Certifying the spin gap of a C₁₀H₁₀ hydrocarbon with one square in the Pariser–Parr–Pople model

The molecule is C₁₀H₁₀, with the SMILES C=CC=C(C=C)C1=CC=C1. Its 10 carbons, numbered in that order, have one π orbital each, and the 10 bonds are 1–2–3–4–5–6, 7–8–9–10, 4–7 and 7–10. The Hamiltonian is H = −Σ tᵢⱼhᵢⱼ + U Σ nᵢ↑nᵢ↓ + Σ Vᵢⱼ(nᵢ − 1)(nⱼ − 1), where hᵢⱼ = Σσ (c†ᵢσ cⱼσ + h.c.) hops along a bond. The hopping tᵢⱼ is 2.6 eV on 1–2, 3–4 and 5–6, 2.2 eV on 2–3, 4–5 and 4–7, and 2.4 eV on the other bonds, with U = 11.26 eV. The geometry is idealized as flat, with bonds of 1.4 Å, regular rings, radial bonds from the rings and 120° angles in the chains; 1–2–3–4, 2–3–4–5, 7–4–5–6 and 3–4–7–8 are trans. The last sum has each pair of atoms once. At r Å apart, Vᵢⱼ is Ohno's form U/√(1 + (Ur/14.4)²) rounded to 0.01 eV, which at the shortest distances gives 7.59 eV at 1.40 Å, 6.11 eV at 1.98 Å and 5.25 eV at 2.425 Å.

For 10 π electrons in this finite lattice model, E(S) is the lowest energy with total spin S. Which spin lies lowest, and by how much?

Bounds are rounded outwards (lower ones down, upper ones up). Gaps and ratios come from the rounded numbers.

The Hückel levels are ±5.390, ±4.107, ±3.072, ±1.576 and 0 (twice) eV, so 10 free electrons leave an open shell, with two in the two orbitals at 0 eV. Atoms 1, 3, 5, 7 and 9 form one sublattice, against five in the other, so Ovchinnikov's rule suggests S = 0. The table has the first four of the six possible spins.

S | multiplets | free electrons | E(S) ≤ (Lanczos vector)
0 | 19,404 | −28.29 | −20.496
1 | 29,700 | −28.29 | −20.196
2 | 12,375 | −25.14 | −17.698
3 | 1,925 | −18.99 | −13.281

The trial states suggest Δ = E(1) − E(0) ≈ 0.300 eV, but a positive lower bound on Δ needs a lower bound on E(1) above −20.496 eV. We minimize ⟨H⟩ over moments for which ⟨A†B⟩ is a positive semidefinite matrix, and verify the dual solution in interval arithmetic. The sector enters as ⟨A†Z⟩ = 0 for Z = Σnᵢ − 10 and the total Sᶻ − S and S⁺, which annihilate a multiplet's top state. Moments are averaged over particle–hole conjugation. Rung 0 draws A and B from 1, cᵢσ, nᵢ, nᵢ↑nᵢ↓, cᵢ↑cᵢ↓ and the spins Sᵢ, and each later rung adds a family, all together with adjoints, spin-rotated images and i ↔ j.

rung | added | moments | seconds | E(0) ≥ | E(1) ≥ | Δ ≥ | Δ ≤
0 | – | 215 and 380 | 0.2 | −28.291 | −28.291 | −7.795 | 8.095
1 | nᵢ↓cᵢ↑ on the 10 atoms | 280 and 515 | 0.3 | −24.228 | −23.793 | −3.297 | 4.032
2 | c†ᵢσ cⱼσ′ and cᵢσ cⱼσ′ on the 10 bonds | 588 and 1251 | 2.0 | −22.054 | −21.195 | −0.699 | 1.858
3 | Sᶻᵢcⱼ↑ + S⁻ᵢcⱼ↓ on the 10 bonds | 814 and 1703 | 4.1 | −21.247 | −20.849 | −0.353 | 1.051
4 | nᵢcⱼ↑ on the 10 bonds | 1172 and 2429 | 11 | −21.023 | −20.621 | −0.125 | 0.827
5 | c†ⱼ↓cᵢ↑cᵢ↓ on the 10 bonds | 1662 and 3417 | 26 | −20.960 | −20.537 | −0.041 | 0.764

No rung proves Δ > 0: the last leaves 0.341 eV between the bounds on E(1), which is 1.1 times the expected gap. The differences of each rung's two lower bounds, 0.435, 0.859, 0.398, 0.402 and 0.423 eV from rung 1 on, are only estimates. At rung 3, a rotation-invariant mixture with only ⟨S²⟩ ≥ 2 has 814 moments and gives E(1) ≥ −21.224 eV, a loss of 0.375 eV. Keeping Sᶻ = 1 but dropping the condition on S⁺ gives −20.850 eV, a loss of 0.001 eV.

Some uncertified moments at rung 5, beside the trial states', are:

moment | S = 0, optimum | S = 0, trial | S = 1, optimum | S = 1, trial
⟨Sᶻ₁⟩ | 0.000 | 0.000 | 0.104 | 0.076
⟨Sᶻ₂⟩ | 0.000 | 0.000 | −0.024 | −0.031
⟨Sᶻ₃⟩ | 0.000 | 0.000 | 0.133 | 0.130
⟨Sᶻ₄⟩ | 0.000 | 0.000 | −0.023 | −0.050
⟨Sᶻ₅⟩ | 0.000 | 0.000 | 0.008 | 0.012
⟨Sᶻ₆⟩ | 0.000 | 0.000 | 0.011 | −0.020
⟨Sᶻ₇⟩ | 0.000 | 0.000 | 0.163 | 0.201
⟨Sᶻ₈⟩ | 0.000 | 0.000 | 0.239 | 0.255
⟨h₁₂⟩ | 1.658 | 1.733 | 1.628 | 1.718
⟨h₂₃⟩ | 0.836 | 0.731 | 0.860 | 0.754
⟨h₃₄⟩ | 1.393 | 1.478 | 1.335 | 1.430
⟨h₄₅⟩ | 0.665 | 0.624 | 0.705 | 0.624
⟨h₄₇⟩ | 0.920 | 0.809 | 0.934 | 0.867
⟨h₅₆⟩ | 1.766 | 1.785 | 1.725 | 1.784
⟨h₇₈⟩ | 0.857 | 0.840 | 0.845 | 0.832
⟨h₇,₁₀⟩ | 0.875 | 0.870 | 0.848 | 0.833
electrons per orbital at −3.072 | 1.938 | 1.936 | 1.936 | 1.937
electrons per orbital at −1.576 | 1.870 | 1.863 | 1.820 | 1.870
electrons per orbital at 0.000 | 1.000 | 1.000 | 1.000 | 1.000
electrons per orbital at 1.576 | 0.130 | 0.136 | 0.180 | 0.130